Barta bounds for the 2pπ level of CH⁶⁺ at R = 2.5

An electron in ℝ³ has H = −½Δ − 6/r_A − 1/r_B in atomic units, with A and B fixed 2.5 apart. With ξ = (r_A+r_B)/2.5 and η = (r_B−r_A)/2.5, 2pπ is ρe^(iφ)f(ξ)g(η), in cylindrical ρ and φ, where f has no node and g has no node. We enclose its energy E without any integral.

Bounds are rounded outwards (lower ones down, upper ones up). Gaps come from the printed bounds.

The atomic ψ = ρe^(iφ)exp(−3r_A) has Hψ/ψ = −9/2 − 1/r_B, which has no floor. With both cusps, ρe^(iφ)exp(−3r_A − (1/2)r_B) has Hψ/ψ = −37/8 − (3/2)cos θ, where AB subtends θ at the electron, so −49/8 ≤ E ≤ −25/8.

For E = −(8/25)p², 2r_Ar_B(H−E) acts on fg as the sum of
X = −(ξ²−1)∂² − 4ξ∂ + p²(ξ²−1) − 17.5ξ and Y = −(1−η²)∂² + 4η∂ + p²(1−η²) − 12.5η.
X's lowest eigenvalue α and Y's lowest β grow with p and cancel at 2pπ, so α + β ≥ 0 at some p proves E ≥ −(8/25)p². By Barta's inequality they lie within the ranges of Xf/f and Yg/g for positive trial functions.

From below, take p = 3.95, t = (ξ−1)/(ξ+1) in [0,1), and f = (ξ+1)^(0.22) e^(−3.95ξ)h(t). Then Xf/f has the term (7.9×2.22 − 17.5)ξ ≥ 0.038, and the rest is −2.178 − 0.268t − [t(1−t)²h″ + (2 − 17.36t − 0.44t²)h′]/h. Put h = exp(∫v dt) with v = 0.01. That makes the rest
−2.198 − 0.095t + 0.005t² − 0.0001t³,
which runs from −2.198 at t = 0 to −2.288 at 1. Adding the ξ term's 0.038, α ≥ −2.26.
Put g = exp(∫v dη) with v = 3.19 + 0.63η. Then Yg/g = 15.603 − 12.5η − 15.603η² − (1−η²)(10.806 + 4.019η + 0.397η²) + 4η(3.19 + 0.63η)
= 4.796 − 3.759η − 2.673η² + 4.019η³ + 0.397η⁴,
whose turning and end values are 2.260 at η = −1, 5.627 at −0.39, 2.291 at 0.77 and 2.780 at 1. So β ≥ 2.26, α + β ≥ 0, and E ≥ −(8/25)(3.95)² ≥ −5.00. Here and below, coefficients are shown rounded, but each step and value uses the exact ones.

From above, take p = 3.9, and f = (ξ+1)^(0.24) e^(−3.9ξ)h(t). Then Xf/f has the term (7.8×2.24 − 17.5)ξ ≤ −0.028, and the rest is −2.352 − 0.2976t − [t(1−t)²h″ + (2 − 17.12t − 0.48t²)h′]/h. Put h = exp(∫v dt) with v = 0.02. That makes the rest
−2.392 + 0.0444t + 0.0104t² − 0.0004t³,
which runs from −2.3920 at t = 0 to −2.3376 at 1. Adding the ξ term's −0.028, α ≤ −2.365.
Put g = exp(∫v dη) with v = 3.61 + 0.1η. Then Yg/g = 15.21 − 12.5η − 15.21η² − (1−η²)(13.1321 + 0.722η + 0.01η²) + 4η(3.61 + 0.1η)
= 2.0779 + 1.218η − 1.6879η² + 0.722η³ + 0.01η⁴,
whose turning and end values are −1.5400 at η = −1, 2.3585 at 0.58, 2.3388 at 0.95 and 2.3400 at 1. So β ≤ 2.359, α + β ≤ −0.006, and E ≤ −(8/25)(3.9)² ≤ −4.867.

At p = 3.95, α's floor −2.26 becomes −2.41 without the coefficient 0.01. At p = 3.95, β's floor 2.26 becomes −9.98 without the coefficient 3.19 and −0.26 without the coefficient 0.63. Without (ξ+1)^(0.22), Xf/f would fall like −1.7ξ and give no bound.

Tuning p and the polynomials in the two exponents, of the listed degrees in t and η, gives these bounds on E. It starts from a fit to the finite-difference results below. The slack is how far the floors lie under α and β at the true p.
degrees | lower | upper | gap/(−E) | slack under α, β | time
0, 0 | −16.3 | −1.5 | 303% | 0.3, 15 | 4 ms
0, 1 | −6.13 | −4.86 | 26% | 0.3, 2 | 30 ms
1, 2 | −4.954 | −4.887 | 1.4% | 4×10⁻⁵, 0.2 | 70 ms
1, 3 | −4.8999 | −4.8900 | 0.20% | 4×10⁻⁵, 0.03 | 60 ms
2, 4 | −4.8917 | −4.8905 | 0.025% | <10⁻⁶, 0.003 | 0.1 s
3, 6 | −4.890709 | −4.890668 | 0.00084% | <10⁻⁶, 0.0001 | 0.1 s
4, 8 | −4.8906814 | −4.8906778 | 7.4×10⁻⁵% | <10⁻⁶, 7×10⁻⁶ | 0.2 s

Finite differences, uncertified, give E ≈ −4.89068 and α = −β ≈ −2.373. At degree 2, the best Yg/g touches its floor at −1.00 (weight 0.05) and 0.78 (weight 0.95), the weights being the Lagrange multipliers of the search for the highest floor. As a distribution these have ⟨η⟩ = 0.69 and ⟨η²⟩ = 0.63, against the true 0.75 and 0.59.